Temple's bound with a proved gap for a 15-site piece of the square lattice in the Hubbard model

The sites, with one orbital each, lie on a square grid:

             1
 2   3       4
 5   6   7   8   9
    10  11  12  13
        14  15

The 19 nearest-neighbour bonds are 2–3, 5–6–7–8–9, 10–11–12–13, 14–15, 1–4, 2–5, 3–6, 4–8, 6–10, 7–11, 8–12, 9–13, 11–14 and 12–15. The Hamiltonian is H = −t Σ hᵢⱼ + U Σ nᵢ↑nᵢ↓, where hᵢⱼ = Σσ (c†ᵢσ cⱼσ + h.c.) hops along a bond. Here t = 1 and U = 6, so energies are in units of t.

With four electrons and total spin 0, this finite lattice model has 4,200 multiplets, with energies E₀ ≤ E₁ ≤ …. We bound E₀ from both sides, using only products of the Hamiltonian with vectors.

Bounds are rounded outwards: lower ones (including Temple's ρ) down, and upper ones (the mean energies) up. Differences and percentages come from the printed numbers.

Temple's inequality says that a state with mean energy m and variance σ² gives E₀ ≥ m − σ²/(ρ − m), provided that m < ρ ≤ E₁. It follows from ⟨(H − E₀)(H − ρ)⟩ ≥ 0. A Ritz value for E₁ is an upper bound, so it can't serve as ρ. But the repulsion is positive, so no level Eⱼ falls as U grows, and at U = 0 all are known. The one-electron levels are ±2.9554, ±2.2080, ±1.6656, ±1.2322, ±0.9787, ±0.3737 and 0 (three times). Listing their occupations from the lowest up, the free singlets begin:

level | occupations | energy
E₀ | 22 | −10.3268
E₁ | 211 | −9.7844
E₂ | 2101 | −9.3510
E₃ | 202 | −9.2420
E₄ | 21001 | −9.0975
E₅ | 121 | −9.0370
E₆ | 2011 | −8.8086

The free E₁ gives ρ = −9.785, but at U = 6 the best trial state has m = −9.259653, which is above it. So start from E₆ ≥ −8.809 and raise U in steps, with the start and the steps planned from the numerical low spectrum up to the final U. Eⱼ ≥ x means that at most j levels lie below x, so finding i of them in a window under x leaves at most j − i below the window, there and at all larger U. Residuals verify each value to 10⁻⁴ (0.06 s in all, without the planning).

U | known | eigenvalues found below that | conclusion
0.65 | E₆ ≥ −8.809 | −8.8180 | E₅ ≥ −8.819
1.15 | E₅ ≥ −8.819 | −8.8301, −8.8846 | E₃ ≥ −8.885
1.9 | E₃ ≥ −8.885 | −8.8961 | E₂ ≥ −8.897
6 | E₂ ≥ −8.897 | −8.9306 | E₁ ≥ −8.931

So ρ = −8.931 is valid at U = 6, whereas such a chain from E₄ or E₅ is estimated to end near −9.24 or −9.30. The trial states are Lanczos vectors grown from the free ground singlet, which has Σ⟨nᵢ↑nᵢ↓⟩ = 0.00003 + 0.0163 + 2×0.0265 + 0.0014 + 0.1114 + 0.0222 + 0.0384 + 0.0065 + 0.0111 + 0.0302 + 0.0623 + 0.0083 + 0.0027 + 0.0052 ≈ 0.3690, and so m ≈ −10.3268 + 6×0.3690. The tridiagonal matrix begins with −8.11, 1.75, 6.38, 4.40, 2.91 on its diagonal and 3.23, 4.12, 8.26, 5.02 beside it. Lehmann's bound is Temple's for the vector of the same Krylov space that makes it highest. Widths are shares of the 1.15 that m gains in all.

Lanczos steps | m ≥ E₀ | σ² | ρ − m | Temple | width | Lehmann | width
0 | −8.112 | 10.4 | −0.819 | no bound | – | no bound | –
1 | −9.076 | 1.39 | 0.145 | −18.7 | 837% | −18.1 | 785%
2 | −9.173 | 0.463 | 0.242 | −11.09 | 167% | −10.61 | 125%
3 | −9.225 | 0.146 | 0.294 | −9.73 | 44% | −9.58 | 31%
4 | −9.241 | 0.0681 | 0.310 | −9.47 | 20% | −9.38 | 12%
6 | −9.253 | 0.0112 | 0.322 | −9.288 | 3.0% | −9.274 | 1.8%
8 | −9.2557 | 0.00558 | 0.3247 | −9.273 | 1.5% | −9.2618 | 0.53%
10 | −9.2575 | 0.00514 | 0.3265 | −9.274 | 1.4% | −9.2602 | 0.23%
12 | −9.25887 | 0.00266 | 0.32787 | −9.2670 | 0.71% | −9.25977 | 0.078%
15 | −9.25953 | 0.000517 | 0.32853 | −9.2612 | 0.15% | −9.25968 | 0.013%
20 | −9.259653 | 0.000018 | 0.328653 | −9.259708 | 0.0048% | −9.259658 | 0.00043%

Taking E₀ ≈ −9.259653, after four steps the upper bound is off by 0.019 and Temple's by 0.21. The inequality allows the admixed states to sit at ρ, 0.329 above E₀, while their typical excitation energy σ²/(m − E₀) is 0.0681/0.019 ≈ 3.6. Temple's last bound is −9.259708, and Lehmann's best gives −9.259658 ≤ E₀ ≤ −9.259653. This singlet is nondegenerate, with the next at least 0.328653 higher.